The best order of 6 unequal ions on a ring

6 classical particles move on a circle of radius 1: 3 of kind A (charge q = 1), 2 of kind B (charge q = 3) and 1 of kind C (charge q = 6). A pair at chord distance r adds qq′/r. Find the order in the ground state, and enclose its energy E₀.

Bounds, including the cost of other orders, are rounded outwards (lower ones down, upper ones up), and the closest rival's energy down and its slack up. Percentages come from the printed bounds.

Clusters first. Each pair is best off diametrically opposite, which gives AA 3 × 0.5, AB 6 × 1.5, AC 3 × 3, BB 1 × 4.5, BC 2 × 9. So E₀ ≥ 42. The sum of a triple's three such pair energies has the minimum (certified as below) AAA 1.732 (×1), AAB 3.954 (×6), AAC 7.158 (×3), ABB 8.437 (×3), ABC 14.895 (×6), BBC 25.733 (×1). Each pair lies in 4 triples, and dividing the total by 4 gives E₀ ≥ 46.83. The 15 clusters of 4, divided by 6, give 50.71. The 6 clusters of 5, divided by 4, give 54.05.

In a fixed cyclic order a pair's angle θ stays between 0 and 2π, and with r = 2 sin(θ/2) its energy has a second derivative of at least (1/8)qq′. Under shifts δ with Σqδ = 0, the pairs' Taylor terms ½ × (1/8)qq′(δ − δ′)² add up to (15/16)Σqδ², as Σq = 15. So trial angles with net torques G (per radian) bound their whole order by E ≥ E_trial − Σ (4/15)G²/q. Take ABABAC at 0, 54.6, 107.4, 160.2, 214.8, 287.4 degrees. For each later particle, a row gives the distance, the pair energy and the torque on that particle, each calculated from the angles.
A₁ | 0.9173, 3.270471, 3.1682 | 1.6119, 0.620403, 0.2279 | 1.9702, 1.522674, 0.1329 | 1.9085, 0.523977, −0.0821 | 1.184, 5.067455, −3.4493
B₂ | 0.8893, 3.373552, 3.398 | 1.5931, 5.649505, 2.1441 | 1.9702, 1.522674, 0.1329 | 1.7914, 10.047875, −2.4939
A₃ | 0.8893, 3.373552, 3.398 | 1.6119, 0.620403, 0.2279 | 2, 3, 0
B₄ | 0.9173, 3.270471, 3.1682 | 1.7914, 10.047875, 2.4939
A₅ | 1.184, 5.067455, 3.4493
particle | G | slack
A₁ | 0.0024 | 1.5×10⁻⁶
B₂ | −0.0129 | 1.5×10⁻⁵
A₃ | 0 | 0
B₄ | 0.0129 | 1.5×10⁻⁵
A₅ | −0.0024 | 1.5×10⁻⁶
C₆ | 0 | 0
The rows' pair energies sum to 11.00498 + 20.593606 + 6.993955 + 13.318346 + 5.067455. The minimum for ABABAC is therefore in [56.97830, 56.97835].

trial for ABABAC | lower | upper | gap/E₀
equal spacing | 53.7 | 57.8 | 7.2%
equilibrium rounded to 5° | 56.75 | 57.02 | 0.47%
equilibrium rounded to 1° | 56.964 | 56.981 | 0.030%
equilibrium rounded to 0.1° | 56.978308 | 56.978341 | 5.8×10⁻⁵%
Measured from the final upper bound, the cluster bounds leave 26%, 18%, 11% and 5.1%.

The closest rival, AABBAC, taken at 0, 36, 88, 162, 217, 289, has the torques −0.0186, −0.0639, 0.1163, −0.1166, −0.0863, 0.1691, so it can't go below its energy less its slack, 57.0283 − 0.0069 = 57.0214. Certifying all 6 orders (up to rotation and reflection) at their equilibria, in interval arithmetic, took under 0.01 s.
rank | order | spacings, each to the nearest degree | E, at least
1 | ABABAC | 55, 53, 53, 55, 73, 73 | 56.978334
2 | AABBAC | 36, 52, 73, 55, 73, 71 | 57.0270
3 | AABABC | 36, 52, 53, 53, 96, 71 | 57.135
4 | AABACB | 35, 51, 54, 73, 95, 52 | 57.177
5 | AAABBC | 35, 34, 51, 74, 96, 70 | 57.256
6 | AAABCB | 34, 34, 51, 95, 95, 51 | 57.409
The first equilibrium's energy is at most 56.978335. So 56.978334 ≤ E₀ ≤ 56.978335, and the ground state is ABABAC. Any inequivalent order costs at least 0.048 more, about 0.084% of E₀.